Gap between bands 1 and 2 in the continuum model of graphene twisted by 0.9°

Write wave vectors in the basis of two unit moiré reciprocal vectors, the second 60° anticlockwise of the first, so that G has integer entries and K = (1/3, 1/3). In one valley and in meV, layer 1 has 270 σ·p with p = k + G + K, and layer 2 has 270 σ·p with p = k + G − K. Tunnelling from 2 to 1 is T = Σ (60 + 110 σ·n) exp(iq·r), over q = (−1/3, −1/3), (2/3, −1/3), (−1/3, 2/3), where n is q's direction turned anticlockwise by 90°. Number the bands in order as …, −1, 1, …, continuing from the bare cones. Bound Δ = min E₂(k) − max E₁(k).

Bounds, including those on ‖W‖ and |k| below, are rounded outwards (lower ones down, upper ones up). Percentages and bounds on Δ come from the printed numbers.

T is 60 times one sum of three phases on its diagonal, and 110 times two others off it, and the three sums' squared sizes add up to 9. So W, which is all of H but the kinetic term, has ‖W‖ ≤ 3√(60² + 110²) ≤ 376.

H has no lowest level, so a truncated matrix A gives no bound by itself. In the window |E| < 96, and for |k| ≤ 0.578, an omitted wave keeps a margin d = 270(|G ± K| − 0.578) − 376 − 96. If every d is positive, the omitted block of H − E has an inverse between ±1/d, even while W is being switched on. So by the Schur complement, with N states kept, bands 1 and 2 lie between levels N/2 + 1 and N/2 + 2 of A − R and the same levels of A + R, where R = Σ W|p⟩⟨p|W/d over the omitted states. A bound counts only if it falls inside the window. Where a coarse search puts the edges:

states | least d | E₁ at Γ, in A | certified | E₂ at Γ, in A | certified
24 | 270(√(7/3) − 0.578) − 472 ≈ −216 | 22.51 | no bound | 37.26 | no bound
48 | 270(√(13/3) − 0.578) − 472 ≈ −66 | 21.66 | no bound | 35.67 | no bound
108 | 270(√(25/3) − 0.578) − 472 ≈ 151 | 21.26 | [21.18, 21.34] | 35.76 | [35.69, 35.82]
168 | 270(√(37/3) − 0.578) − 472 ≈ 320 | 21.262 | [21.260, 21.263] | 35.756 | [35.755, 35.757]

In A, E₁ is too high with 24 or 48 states, and E₂ is too low with 48 states and too high with 24 states. Threefold rotations leave 1/3 of the zone, a polygon with corners Γ = (0, 0), M′ = (1/2, −1/2), M = (0, 1/2), K′ = (2/3, −1/3) and K = (1/3, 1/3).

k | bare cones | E₁ | E₂
Γ | 156, 156 | [21.2, 21.3] | [35.7, 35.8]
M′ | 78, 78 | [5.6, 5.7] | [83.1, 83.3]
K | 0, 156 | [−0.1, 0.1] | [81.4, 81.5]
K′ | 0, 156 | [−0.1, 0.1] | [81.4, 81.5]

A is affine in k. On a triangle, the top Ritz value of A + R in the centre's states up to band 1 is convex, and so greatest at a corner. Six triangles give E₁ ≤ 33.0:

corners | top Ritz value there
Γ, M, (1/6, 1/6) | 33.0, 13.5, 7.6
Γ, (1/3, −1/6), K | 31.5, 26.6, 21.0
Γ, M′, (1/3, −1/6) | 33.0, 13.5, 7.6
(1/6, 1/6), M, K | 8.8, 10.3, 5.5
(1/3, −1/6), M′, K′ | 8.8, 10.3, 5.5
(1/3, −1/6), K′, K | 14.0, 12.0, 27.6

For E₂, add to A − R a large multiple of the projector on the centre's states up to band 1. By its rank, the least eigenvalue is still at most the level that bounds E₂. That is concave, and so least at a corner. Six triangles give E₂ ≥ 9.6:

corners | least eigenvalue there
Γ, M, K | 9.6, 78.6, 72.6
Γ, (1/3, −1/6), (1/6, 1/6) | 21.3, 42.7, 42.7
Γ, M′, (1/3, −1/6) | 17.4, 77.6, 55.6
(1/6, 1/6), (1/3, −1/6), K | 55.4, 27.5, 73.5
(1/3, −1/6), M′, K′ | 57.2, 78.1, 76.8
(1/3, −1/6), K′, K | 47.4, 69.8, 57.9

Conversely, E₁ ≥ 21.2606 at Γ and E₂ ≤ 33.2779 at about (0.074, 0), found by the bisection below, so Δ ≤ 12.0173. The slack is the distance to that, as a share of its size. Now bisect the worst cell repeatedly, each half keeping its parent's bound if that is better.

triangles | max E₁ ≤ | min E₂ ≥ | Δ ≥ | slack | time
6 + 6 | 33.0 | 9.6 | −23.4 | 295% | 0.6 s
24 + 24 | 23.7 | 32.2 | 8.5 | 29% | 2.8 s
100 + 100 | 21.2625 | 33.2737 | 12.0112 | 0.051% | 12 s

So 12.0112 ≤ Δ ≤ 12.0173 meV. Discarding the cells whose bounds rule them out puts the maximum within 0.0023 of Γ and the minimum within 0.030 of (0.074, 0), up to symmetry, so the gap is indirect.